A ferromagnet with one antiferromagnetic bond on the complete graph of five sites

For spins ½, Dᵢⱼ = 1/4 − Sᵢ·Sⱼ projects a pair on its singlet. Up to which K is the polarized state, of energy 0, a ground state?
  (a) H = D₁₂ + 2D₁₃ + D₁₄ + 2D₁₅ + 2D₂₃ + 2D₂₄ + D₂₅ + D₃₄ + D₃₅ − K·D₄₅
  (b) H = 3D₁₂ + D₁₃ + D₁₄ + 3D₁₅ + D₂₃ + 3D₂₄ + 3D₃₄ + 3D₃₅ + D₄₅ − K·D₂₅
  (c) H = D₁₂ + 2D₁₃ + D₁₄ + 2D₁₅ + D₂₄ + D₂₅ + 4D₃₄ + 2D₃₅ + D₄₅ − K·D₂₃

Bounds are rounded outwards (lower ones down, upper ones up).

(a) By the octopus inequality of Caputo, Liggett and Richthammer, a star of positive couplings obeys Σᵢ JᵢDₖᵢ ≥ Σ JᵢJⱼDᵢⱼ/ΣJ, summed over the pairs of its ends, just as a star of conductances equals a mesh. Remove sites 1, 2 and 3 in turn:
  D₁₂ + 2D₁₃ + D₁₄ + 2D₁₅ ≥ (1/3)D₂₃ + (1/6)D₂₄ + (1/3)D₂₅ + (1/3)D₃₄ + (2/3)D₃₅ + (1/3)D₄₅, making (7/3)D₂₃, (13/6)D₂₄, (4/3)D₂₅, (4/3)D₃₄ and (5/3)D₃₅
  (7/3)D₂₃ + (13/6)D₂₄ + (4/3)D₂₅ ≥ (13/15)D₃₄ + (8/15)D₃₅ + (52/105)D₄₅, making (11/5)D₃₄, (11/5)D₃₅ and (29/35)D₄₅
  (11/5)D₃₄ + (11/5)D₃₅ ≥ (11/10)D₄₅, making (27/14)D₄₅
So H ≥ (27/14 − K)D₄₅, whatever the number of flipped spins.

One flipped spin with amplitudes cᵢ has 2⟨ψ|Dᵢⱼ|ψ⟩ = (cᵢ − cⱼ)². Take the network's voltages, in reverse order: c₄ = 14, c₅ = 0,
  c₃ = (c₄ + c₅)/2 = 7
  c₂ = (14c₃ + 13c₄ + 8c₅)/35 = 8
  c₁ = (c₂ + 2c₃ + c₄ + 2c₅)/6 = 6
Then 2⟨ψ|H|ψ⟩ = 2² + 2·1² + 8² + 2·6² + 2·1² + 2·6² + 8² + 7² + 7² − 14²K = 378 − 196K. The threshold is exactly K = 27/14 ≈ 1.9286.

Subtracting the mean of c leaves this unchanged, and makes the squared norm 345 − 35²/5 = 100. At K = 2, then, the ground-state energy is at least 27/14 − 2 = −1/14 ≥ −0.0715 and at most (378 − 392)/(2·100) = −0.07. Numerically (uncertified) it is −0.07003.

(b) Remove sites 1, 3 and 4 in turn:
  3D₁₂ + D₁₃ + D₁₄ + 3D₁₅ ≥ (3/8)D₂₃ + (3/8)D₂₄ + (9/8)D₂₅ + (1/8)D₃₄ + (3/8)D₃₅ + (3/8)D₄₅, making (11/8)D₂₃, (27/8)D₂₄, (25/8)D₃₄, (27/8)D₃₅ and (11/8)D₄₅
  (11/8)D₂₃ + (25/8)D₃₄ + (27/8)D₃₅ ≥ (275/504)D₂₄ + (33/56)D₂₅ + (75/56)D₄₅, making (247/63)D₂₄, (12/7)D₂₅ and (19/7)D₄₅
  (247/63)D₂₄ + (19/7)D₄₅ ≥ (247/154)D₂₅, making (73/22)D₂₅
So H ≥ (73/22 − K)D₂₅.

The voltages are c₂ = 22, c₅ = 0,
  c₄ = (13c₂ + 9c₅)/22 = 13
  c₃ = (11c₂ + 25c₄ + 27c₅)/63 = 9
  c₁ = (3c₂ + c₃ + c₄ + 3c₅)/8 = 11
Then 2⟨ψ|H|ψ⟩ = 3·11² + 2² + 2² + 3·11² + 13² + 3·9² + 3·4² + 3·9² + 13² − 22²K = 1606 − 484K. The threshold is exactly K = 73/22 ≈ 3.3182.

The squared norm becomes 855 − 55²/5 = 250. At K = 4, then, the ground-state energy is at least 73/22 − 4 = −15/22 ≥ −0.6819 and at most (1606 − 1936)/(2·250) = −0.66. Numerically it is −0.662.

(c) Remove sites 1, 4 and 5 in turn:
  D₁₂ + 2D₁₃ + D₁₄ + 2D₁₅ ≥ (1/3)D₂₃ + (1/6)D₂₄ + (1/3)D₂₅ + (1/3)D₃₄ + (2/3)D₃₅ + (1/3)D₄₅, making (7/6)D₂₄, (4/3)D₂₅, (13/3)D₃₄, (8/3)D₃₅ and (4/3)D₄₅
  (7/6)D₂₄ + (13/3)D₃₄ + (4/3)D₄₅ ≥ (91/123)D₂₃ + (28/123)D₂₅ + (104/123)D₃₅, making (44/41)D₂₃, (64/41)D₂₅ and (144/41)D₃₅
  (64/41)D₂₅ + (144/41)D₃₅ ≥ (576/533)D₂₃, making (28/13)D₂₃
So H ≥ (28/13 − K)D₂₃.

The voltages are c₂ = 13, c₃ = 0,
  c₅ = (4c₂ + 9c₃)/13 = 4
  c₄ = (7c₂ + 26c₃ + 8c₅)/41 = 3
  c₁ = (c₂ + 2c₃ + c₄ + 2c₅)/6 = 4
Then 2⟨ψ|H|ψ⟩ = 9² + 2·4² + 1² + 10² + 9² + 4·3² + 2·4² + 1² − 13²K = 364 − 169K. The threshold is exactly K = 28/13 ≈ 2.1538.

The squared norm becomes 210 − 24²/5 = 474/5. At K = 3, then, the ground-state energy is at least 28/13 − 3 = −11/13 ≥ −0.8462 and at most (364 − 507)/(2·(474/5)) = −715/948 ≤ −0.7542. Numerically it is −0.766.